Building Bazley's bound for ¹Σg⁺, ³Σu⁺ and ¹Σu⁺ in Li₂H₂⁶⁺ (line, R = 0.8 bohr)

Two electrons move in the continuum around fixed nuclei: Li(1), H(1), H(2) and Li(2) lie on a line in that order, with spacing R, where R = 0.8. In atomic units Ĥ = h₁ + h₂ + 1/r₁₂, with h = −∇²/2 − 3/r_Li(1) − 1/r_H(1) − 1/r_H(2) − 3/r_Li(2). Energies omit the nuclear repulsion, 1/0.8 + 2·3/0.8 + 2·3/1.6 + 9/2.4 = 16.25. The point group is D∞h, of whose rotations about the z axis only multiples of 45° are used to sort the states. In each of the sectors ¹Σg⁺ (totally symmetric), ³Σu⁺ (transforming like z) and ¹Σu⁺, the levels are E₀ ≤ E₁ ≤ …, with each multiplet counted once. Which configurations carry the lower bound on E₀?

Bounds are rounded outwards (lower ones down, upper ones up). Gaps and percentages come from the printed numbers.

The states of h below −2.07 are counted by the eigenvalues above 1 of its Birman–Schwinger kernel. Expanding that in 1540 Sturmians, with a bound on the rest, shows that eigenvalue number 18 is at most 0.957, so there are only 17: 4×σg + 3×σu + 3×πu + πg + δg. Gaussian orbitals |i⟩ approximate those, and 3×σg + πg + 2×σu + δg + 2×πu more, marked °, allow for correlation. Bounds on their residuals prove h ≥ Σ eᵢ|i⟩⟨i| − 2.07(1 − P), where P projects on all 30. These are the main ones used below, with their radius about the centre of charge, their mean inverse distance from each kind of centre (which shows where they sit) and their e:

orbital | √⟨r²⟩ | ⟨1/r_Li(1)⟩ | ⟨1/r_H(1)⟩ | e
1σg | 1.17 | 1.58 | 1.15 | −7.870
1σu | 1.24 | 1.73 | 1.02 | −7.661
2σg | 1.03 | 1.08 | 1.43 | −5.315
1πu | 1.39 | 0.70 | 0.87 | −4.025
3σg | 2.0 | 0.61 | 0.67 | −3.273
2σu | 1.7 | 0.83 | 0.99 | −3.239
3σu | 2.0 | 0.77 | 0.63 | −2.823
5σg° | 1.9 | 0.80 | 1.03 | −1.686
4σu° | 1.9 | 0.80 | 1.17 | −1.585
5σu° | 1.9 | 1.58 | 0.74 | −1.084
7σg° | 1.3 | 1.63 | 1.03 | −0.256

Without repulsion a configuration has its bare energy, the sum of its e. A state with an electron outside P is only known to lie above −7.870 − 2.07 = −9.940, a ceiling on every bound from these orbitals. Bazley's projection restores part of the repulsion: by Cauchy–Schwarz, 1/r₁₂ is at least the operator that is (Q r₁₂ Q)⁻¹ on a set Q of configurations and 0 elsewhere, so that replacement lowers every level. A bound is set either by an eigenvalue of the matrix inside Q or by something left outside. Q starts from the lowest configuration. Each later step adds the lowest one outside if that holds the bound down, and otherwise the one that gains most at that step. The first few give a certificate: with their bare energies D on a diagonal and a rounded matrix M ≥ Q r₁₂ Q, completing squares in D + M⁻¹ − x leaves as many negative ones as there are eigenvalues below x. That is done with the exact M⁻¹ and shown rounded, without terms under 0.0005, and rounding M and x can leave it a little below the table's row for the same configurations. The conclusions use each table's last row, and not these short certificates.

¹Σg⁺ has 7·8/2 (σg⊗σg) + 5·6/2 (σu⊗σu) + 5·6/2 (πu⊗πu) + 2·3/2 (πg⊗πg) + 2·3/2 (δg⊗δg) = 64 configurations. From above, 256 correlated Gaussians give −15.0820, which leaves 0.6580 to recover from bare (1σg)².

added to Q | its bare energy | bound set by | E₀ ≥ | recovered
(1σg)² | −7.870 − 7.870 = −15.740 | (1σu)² | −15.322 | 63.5%
(1σu)² | −7.661 − 7.661 = −15.322 | Q's matrix | −15.114 | 95.1%
1σg 2σg | −7.870 − 5.315 = −13.185 | Q's matrix | −15.104 | 96.7%
1σg 3σg | −7.870 − 3.273 = −11.143 | Q's matrix | −15.100 | 97.3%
1σg 5σg° | −7.870 − 1.686 = −9.556 | Q's matrix | −15.097 | 97.7%
(2σg)² | −5.315 − 5.315 = −10.630 | Q's matrix | −15.096 | 97.9%
(1πu)² | −4.025 − 4.025 = −8.050 | Q's matrix | −15.095 | 98.0%
all 64 |  | Q's matrix | −15.089 | 98.9%

For the first three, with x = −15.105:

rows of M | rows of M⁻¹, to four decimals | diagonal of D + M⁻¹ − x
1.440  −0.720  0.164 | 0.9129  0.4438  0.0300 | 0.2779
−0.720  1.510  −0.428 | 0.4438  0.9440  0.2474 | 0.7270
0.164  −0.428  1.339 | 0.0300  0.2474  0.8222 | 2.7422

The quadratic form is about 2.742(v₃ + 0.011v₁ + 0.090v₂)² + 0.705(v₂ + 0.626v₁)² + 0.0015v₁². Outside Q nothing is below 1σg 3σg at −11.143, so E₀ ≥ −15.105, against the table's −15.104. Ignoring everything outside Q, (1σg)² alone, with its own ⟨r₁₂⟩, would give the false −15.740 + 1/1.440 ≈ −15.046. Using only M's diagonal would give −15.046, which is 0.0360 above the upper bound.

³Σu⁺ has 7·5 (σg⊗σu) + 5·2 (πu⊗πg) = 45 configurations. From above, 256 correlated Gaussians give −15.0468, which leaves 0.4842 to recover from bare 1σg 1σu.

added to Q | its bare energy | bound set by | E₀ ≥ | recovered
1σg 1σu | −7.870 − 7.661 = −15.531 | Q's matrix | −15.077 | 93.8%
1σu 2σg | −7.661 − 5.315 = −12.976 | Q's matrix | −15.060 | 97.3%
1σg 2σu | −7.870 − 3.239 = −11.109 | Q's matrix | −15.057 | 97.9%
1σg 4σu° | −7.870 − 1.585 = −9.455 | Q's matrix | −15.056 | 98.1%
1σu 3σg | −7.661 − 3.273 = −10.934 | Q's matrix | −15.055 | 98.3%
2σg 2σu | −5.315 − 3.239 = −8.554 | Q's matrix | −15.054 | 98.5%
1σu 5σg° | −7.661 − 1.686 = −9.347 | Q's matrix | −15.053 | 98.7%
all 45 |  | Q's matrix | −15.051 | 99.1%

For the first three, with x = −15.058:

rows of M | rows of M⁻¹, to four decimals | diagonal of D + M⁻¹ − x
2.199  −0.396  0.235 | 0.4788  0.1099  −0.0399 | 0.0058
−0.396  1.601  −0.341 | 0.1099  0.6750  0.1087 | 2.7570
0.235  −0.341  1.879 | −0.0399  0.1087  0.5569 | 4.5059

The quadratic form is about 4.506(v₃ − 0.009v₁ + 0.024v₂)² + 2.754(v₂ + 0.040v₁)² + 0.0010v₁². Outside Q nothing is below 1σu 3σg at −10.934, so E₀ ≥ −15.058, against the table's −15.057.

¹Σu⁺ has 7·5 (σg⊗σu) + 5·2 (πu⊗πg) = 45 configurations. From above, 256 correlated Gaussians give −13.8899, which leaves 1.6411 to recover from bare 1σg 1σu.

added to Q | its bare energy | bound set by | E₀ ≥ | recovered
1σg 1σu | −7.870 − 7.661 = −15.531 | Q's matrix | −14.211 | 80.4%
1σu 2σg | −7.661 − 5.315 = −12.976 | Q's matrix | −14.175 | 82.6%
1σg 3σu | −7.870 − 2.823 = −10.693 | Q's matrix | −14.164 | 83.3%
1σu 3σg | −7.661 − 3.273 = −10.934 | Q's matrix | −14.149 | 84.2%
1σg 5σu° | −7.870 − 1.084 = −8.954 | Q's matrix | −14.133 | 85.2%
1σu 5σg° | −7.661 − 1.686 = −9.347 | Q's matrix | −14.119 | 86.0%
1σu 7σg° | −7.661 − 0.256 = −7.917 | Q's matrix | −14.109 | 86.6%
all 45 |  | Q's matrix | −14.008 | 92.8%

For the first three, with x = −14.167:

rows of M | rows of M⁻¹, to four decimals | diagonal of D + M⁻¹ − x
0.759  −0.209  −0.104 | 1.3934  0.2317  0.0881 | 0.0294
−0.209  1.327  −0.184 | 0.2317  0.8012  0.0806 | 1.9922
−0.104  −0.184  2.128 | 0.0881  0.0806  0.4812 | 3.9552

The quadratic form is about 3.955(v₃ + 0.022v₁ + 0.020v₂)² + 1.991(v₂ + 0.115v₁)² + 0.0009v₁². Outside Q nothing is below 1σg 2σu at −11.109, so E₀ ≥ −14.167, against the table's −14.164.

Taking out of the full Q every configuration with an orbital of one symmetry lowers the bounds by:

orbitals | ¹Σg⁺ | ³Σu⁺ | ¹Σu⁺
σg | 0.651 (to bare (1σg)²) | 0.480 (to bare 1σg 1σu) | 1.523 (to bare 1σg 1σu)
σu | 0.233 (to bare (1σu)²) | 0.480 (to bare 1σg 1σu) | 1.523 (to bare 1σg 1σu)
πu | 0.003 | 0.001 | 0.032
πg | 0.001 | 0.001 | 0.032
δg | under 0.001 | unused | unused

The full bounds took 22 s. In the vector that attains each (uncertified), the slack comes from the projected repulsion and from replacing h by e. Those two parts reach from the unrounded bound up to that vector's own true energy, and so need not add up to the gap to the Gaussians' upper bound. That gap is also given relative to the ionization energy (the ion's ground energy, from a separate trial function, less this level's upper bound: −7.868 + 15.082 = 7.214 for ¹Σg⁺, −7.868 + 15.046 = 7.178 for ³Σu⁺, −7.868 + 13.889 = 6.021 for ¹Σu⁺).

sector | leading weights | true − projected repulsion | ⟨h₁ + h₂⟩ − bare | gap
¹Σg⁺ | (1σg)² 0.685, (1σu)² 0.312, 1σg 2σg 0.0017 | 0.5180 − 0.5141 = 0.0039 | 0.0036 | 0.0070 (0.097%)
³Σu⁺ | 1σg 1σu 0.997, 1σu 2σg 0.0019, 1σg 2σu 0.00010 | 0.4746 − 0.4741 = 0.0005 | 0.0038 | 0.0042 (0.059%)
¹Σu⁺ | 1σg 1σu 0.971, 1σu 2σg 0.020 | 1.5537 − 1.4269 = 0.1268 | 0.0081 | 0.1181 (2.0%)